A lower bound worked in full for the propargyl radical (H₂CCCH) with C1–C2 at 2 Å, (3e, 3o)

The model geometry is planar C2v, with these bond lengths in Å: C1–C2 1.37; C2–C3 1.23; C1–H1, C1–H2 1.09; C3–H3 1.07. Angles: C1–C2–C3 180°, C2–C3–H3 180°, H1–C1–C2 121°. From there C1–C2 is set to 2 Å, the pieces moving rigidly. H is the Coulomb Hamiltonian of 3 electrons in the 3 natural orbitals of a ²B₁ CASSCF/def2-SVP solution, with 9 inner orbitals (6 a₁, 1 b₁, 2 b₂) kept full.

Orbitals (C2v labels; main atomic weights):
1 (a₁): σ(C1–C2); C2 2p 36%, C1 2p 33%, C2 2s 20%
2 (b₁): C1 2pπ
3 (a₁): σ*(C1–C2); C1 2p 39%, C2 2p 23%, C2 2s 20%

With E_pq = Σ_σ a†_pσ a_qσ, and leaving out the constant energy of the nuclei and inner orbitals, H = Σ h_pq E_pq + ½ Σ (pq|rs)(E_pq E_rs − δ_qr E_ps). The integrals below, rounded to whole millihartrees (mEh), define this finite model, whose lower bounds say nothing about the continuum. Those not related to them by permutation symmetry are zero.
h₁₁ = −1504, h₂₂ = −1174, h₃₃ = −1129, h₁₃ = −68
(11|11) = 555, (22|22) = 553, (33|33) = 586, (11|22) = 391, (11|33) = 552, (22|33) = 438
(12|12) = 22, (13|13) = 169, (23|23) = 30
(11|13) = −31, (12|23) = 24, (13|22) = 119, (13|33) = −2

Enclose its lowest doublet energy E by a trial state and a certificate short enough to check.

Energy bounds are rounded outwards (lower ones down, upper ones up), and floors on eigenvalues and the certificate's constant are rounded down. Gaps come from the printed energies.

The determinant Φ with occupations |210⟩ has E₀ = 2h₁₁ + h₂₂ + (11|11) + 2(11|22) − (12|12) = −2867. These orthogonal functions have its spin:
E₃₁²Φ/2, with coupling to Φ (13|13) = 169, lies −2h₁₁ + 2h₃₃ − (11|11) + (33|33) − 2(11|22) + 2(22|33) + (12|12) − (23|23) = 867 above it
E₃₂E₂₁Φ, with squared norm 2 and coupling to Φ h₁₃ + (11|13) + (12|23) + (13|22) = 44
On Φ and these, H − E₀ has the lower triangle [0; 169, 867; 44, 1, 751]. The coefficients 1, −0.19, −0.05 give E ≤ −2867 − 35.4248/1.0411 ≤ −2901.02. Full CI, which is numerically exact, gives E ≤ −2902.318, so the correlation energy E₀ − E is 35.318 mEh.

On 3 electrons, H is a sum over pairs of K = (h + h′)/2 + v, where h and h′ act on the pair's two electrons and v is their repulsion. A doublet has on average 1.5 singlet and 1.5 triplet pairs. Each costs at least K's lowest eigenvalue for its spin (the D condition). The normalized pair 11 has 2×(−1504)/2 + 555 = −949.0, and 12 has (−1504 − 1174)/2 + 391 ± 22. Here are K's blocks, as rounded lower triangles, each with a floor on its eigenvalues that was proved by exact elimination.
Singlet 11, 13, 22, 33: [−949.0; −91.9, −595.5; 22.0, 33.9, −621.0; 169.0, −50.9, 30.0, −543.0] ≥ −1022.4
Singlet 12, 23: [−926.0; 109.0, −683.5] ≥ −967.8
Triplet 12, 23: [−970.0; −61.0, −743.5] ≥ −985.4
Triplet 13: −933.5
So E ≥ −1.5×1022.4 − 1.5×985.4 = −3011.7, a gap of 310% of the correlation energy.

Holes give the Q condition. The full shell has the Fock elements F₁₁ = −1504 + 555 + 2×391 − 22 + 2×552 − 169 = 746, F₂₂ = −1174 + 553 + 2×391 − 22 + 2×438 − 30 = 985, F₃₃ = −1129 + 586 + 2×552 − 169 + 2×438 − 30 = 1238 and F₁₃ = 113, and the energy tr(h + F) = −838. Its 3 holes have −F for h and the same repulsion, and form 1.5 singlet and 1.5 triplet pairs.
Singlet 11, 13, 22, 33: [−191.0; −123.7, −271.0; 22.0, 33.9, −432.0; 169.0, −82.7, 30.0, −652.0] ≥ −713.7
Singlet 12, 23: [−452.5; 86.5, −643.5] ≥ −676.9
Triplet 12, 23: [−496.5; −38.5, −703.5] ≥ −710.5
Triplet 13: −609.0
So E ≥ −838 − 1.5×713.7 − 1.5×710.5 = −2974.3, a gap of 204%.

Subtracting squares first does better. Let γ_pq = ⟨E_pq⟩ and Γ_pq,rs = Σ_στ ⟨a†_pσ a†_qτ a_sτ a_rσ⟩ = Γ_qp,sr = Γ_rs,pq in a real state, so that ⟨H⟩ = Σ h_pq γ_pq + ½ Σ (pr|qs) Γ_pq,rs. ‖B‖² is ⟨B†B⟩ summed over any spin components, P†_pq = a†_p↑a†_q↓ + a†_q↑a†_p↓ (one term if p = q), and σ_pq = a†_p σ a_q with Pauli's matrices.
s₁ = ‖P†₁₃ − 0.57P†₁₁ − 0.11P†₃₃‖² = 2.337 − 1.3249γ₁₁ − 1.0121γ₃₃ + 1.36γ₁₃ + 0.16245Γ₁₁,₁₁ + Γ₁₃,₁₃ + Γ₁₃,₃₁ + 0.00605Γ₃₃,₃₃ − 1.14Γ₁₁,₁₃ + 0.0627Γ₁₁,₃₃ − 0.22Γ₁₃,₃₃
s₂ = ‖σ₁₃ − 0.19σ₃₁ + 0.14σ₃₃ − 0.11σ₂₂‖² = 0.1083γ₁₁ + 0.0363γ₂₂ + 3.0588γ₃₃ − 0.1596γ₁₃ − 2.0722Γ₁₃,₁₃ − 1.0361Γ₁₃,₃₁ − 0.0363Γ₂₂,₂₂ + 0.0308Γ₂₃,₂₃ + 0.0616Γ₂₃,₃₂ − 0.0588Γ₃₃,₃₃ + 1.14Γ₁₁,₃₃ + 0.3564Γ₁₂,₂₃ + 0.1782Γ₁₂,₃₂ − 0.6804Γ₁₃,₃₃
s₃ = ‖P†₂₂ + 0.17P†₁₁‖² = 1.0289 − 0.0289γ₁₁ − γ₂₂ + 0.01445Γ₁₁,₁₁ + 0.5Γ₂₂,₂₂ + 0.17Γ₁₁,₂₂

In ⟨H⟩ − 229.4s₁ − 129s₂ − 95.6s₃, these coefficients change:
constant: −2.337×229.4 − 1.0289×95.6 ≥ −634.48
γ₁₁: −1504 + 1.3249×229.4 − 0.1083×129 + 0.0289×95.6 ≈ −1211.28
γ₂₂: −1174 − 0.0363×129 + 95.6 ≈ −1083.08
γ₃₃: −1129 + 1.0121×229.4 − 3.0588×129 ≈ −1291.41
γ₁₃: −136 − 1.36×229.4 + 0.1596×129 ≈ −427.4
Γ₁₁,₁₁: 277.5 − 0.16245×229.4 − 0.01445×95.6 ≈ 238.85
Γ₁₃,₁₃: 552 − 229.4 + 2.0722×129 ≈ 589.91
Γ₁₃,₃₁: 169 − 229.4 + 1.0361×129 ≈ 73.26
Γ₂₂,₂₂: 276.5 + 0.0363×129 − 0.5×95.6 ≈ 233.38
Γ₂₃,₂₃: 438 − 0.0308×129 ≈ 434.03
Γ₂₃,₃₂: 30 − 0.0616×129 ≈ 22.05
Γ₃₃,₃₃: 293 − 0.00605×229.4 + 0.0588×129 ≈ 299.2
Γ₁₁,₁₃: −62 + 1.14×229.4 ≈ 199.52
Γ₁₁,₂₂: 22 − 0.17×95.6 ≈ 5.75
Γ₁₁,₃₃: 169 − 0.0627×229.4 − 1.14×129 ≈ 7.56
Γ₁₂,₂₃: 48 − 0.3564×129 ≈ 2.02
Γ₁₂,₃₂: 238 − 0.1782×129 ≈ 215.01
Γ₁₃,₃₃: −4 + 0.22×229.4 + 0.6804×129 ≈ 134.24
Sharing each, unrounded, among its equal moments gives new integrals, and a new K.
Singlet 11, 13, 22, 33: [−733.57; −10.03, −588.17; 5.75, 33.94, −616.32; 7.56, −56.19, 30.00, −693.01] ≥ −734.94
Singlet 12, 23: [−734.18; 1.67, −731.17] ≥ −734.93
Triplet 12, 23: [−778.18; 0.36, −775.27] ≥ −778.23
Triplet 13: at least −734.69
So E ≥ −634.48 − 1.5×734.94 − 1.5×778.23 ≥ −2904.24, a gap of 5.4%, and with the short trial state −2904.24 ≤ E ≤ −2901.02.

What each square buys, with the weights optimized afresh each time:
square | E ≥ with those up to it | E ≥ with all but it
s₁ | −2931.9 | −3009.9
s₂ | −2925.9 | −2931.9
s₃ | −2904.3 | −2925.9

A semidefinite program over all squares of aa, a†a† and a†a (DQG) certifies −2903.474 (a gap of 3.3%, in 0.01 s). Adding T1 and T2′, the sums of two squares of cubic operators whose three-electron terms cancel, gives −2902.319 (exact but for rounding).